Temple and Schur bounds for Cr₃V as a butterfly

Sites 1, 2, 4 are Cr³⁺ (s = 3/2); site 3 is V⁴⁺ (s = 1/2). H = Σ J Sᵢ·Sⱼ over 5 bonds (model values, cm⁻¹):
J = 30 on 2–3
J = 25 on 1–3
J = 14 on 1–4
J = 12 on 2–4
J = 7 on 1–2
Bound E(S), the lowest energy of total spin S, and find the ground state's spin.

Bounds are rounded outwards (lower ones down, upper ones up), and the squared elements w and the terms of Schur's sum are rounded up. Errors and differences come from the printed numbers.

With S(…) summing spins, H is H₀ = 7 S₁·S₂ + 25 S(1,2)·S₃ + 12 S(1,2,3)·S₄ plus V = 2 S₁·S₄ + 5 S₂·S₃ − 12 S₃·S₄. If S(1,2) and S(1,2,3) have spins a and b, H₀ has Kambe's levels ε = −9 a(a+1) + 6.5 b(b+1) + 6 S(S+1) − 58.125. Piece by piece,
  2 S₁·S₄ ≥ −2×(3/2)×(3/2 + 1) = −7.5
  5 S₂·S₃ ≥ −5×(1/2)×(3/2 + 1) = −6.25
  −12 S₃·S₄ ≥ −12×(1/2)×(3/2) = −9
So V ≥ −7.5 − 6.25 − 9 = −22.75.

By Weyl, a sector's nth level is at least its nth ε − 22.75; ρ is this bound for n = 2. Its first Kambe state has ⟨H⟩ = η ≥ E, where each bond of V adds J × projection factors × the dot product of the groups it joins. V's squared elements w to other states follow from 6j symbols, and only nonzero ones are listed. Temple gives E ≥ η − Σw/(ρ − η) if η < ρ. The Schur complement gives E ≥ L if L < ρ and Σ w/(ε − 22.75 − L) ≤ η − L.

S = 1, 6 multiplets: (a, b) = (3, 5/2) at ε = −97.25, (2, 3/2) at −75.75, (1, 1/2) at −59.25, (2, 5/2) at −43.25, …
  η = −97.25 + 2×(4/7)×(−21/4) + 5×(1/2)×(−2) − 12×(−1/7)×(−21/4) = −117.25, and ρ = −98.5.
  To (2, 3/2) at −75.75: w = 2²×63/100 = 2.52
  To (2, 5/2) at −43.25: w = (3×2 + 5×5)²×7/400 < 16.82
  Temple: E ≥ −117.25 − 19.34/18.75 ≥ −118.282.
  Schur: L = −117.707 works, as 2.52/19.207 + 16.82/51.707 ≤ 0.1313 + 0.3253 = 0.4566 ≤ 0.457.

S = 0, 2 multiplets: (a, b) = (2, 3/2) at ε = −87.75, (1, 3/2) at −51.75.
  η = −87.75 + 2×(3/5)×(−15/4) + 5×(1/2)×(−3/2) − 12×(−1/5)×(−15/4) = −105, and ρ = −74.5.
  To (1, 3/2) at −51.75: w = (2 + 5)²×3/4 = 36.75
  Temple: E ≥ −105 − 36.75/30.5 ≥ −106.205.
  Schur: L = −106.161 works, as 36.75/31.661 ≤ 1.1608 ≤ 1.161.

Diagonalization certifies −117.50258 ≤ E(1) ≤ −117.50257. Errors from that upper end, relative to η − E ≈ −117.25 + 117.50257 = 0.25257, with Schur and Ritz keeping the lowest Kambe states exactly:
  Weyl: ≥ −120 (989%)
  Temple: ≥ −118.282 (309%)
  1 state: ≥ −117.707 (81%), ≤ −117.25 (100%)
  2 states: ≥ −117.612 (43%), ≤ −117.340 (64%)
  3 states: ≥ −117.612 (43%), ≤ −117.340 (64%)
  5 states: ≥ −117.50333 (0.30%), ≤ −117.5013 (0.50%)
Second-order perturbation theory, −117.25 − 2.52/21.5 − 16.82/54 ≈ −117.679, is too low by 70% of η − E.

For other spins Weyl gives E(2) ≥ −96 from (3, 5/2), E(3) ≥ −60 from (3, 5/2), E(4) ≥ −12 from (3, 5/2), and no less for the rest. So S = 1 is lowest, by between −106.161 + 117.50257 = 11.34157 and −105 + 117.50258 = 12.50258 cm⁻¹.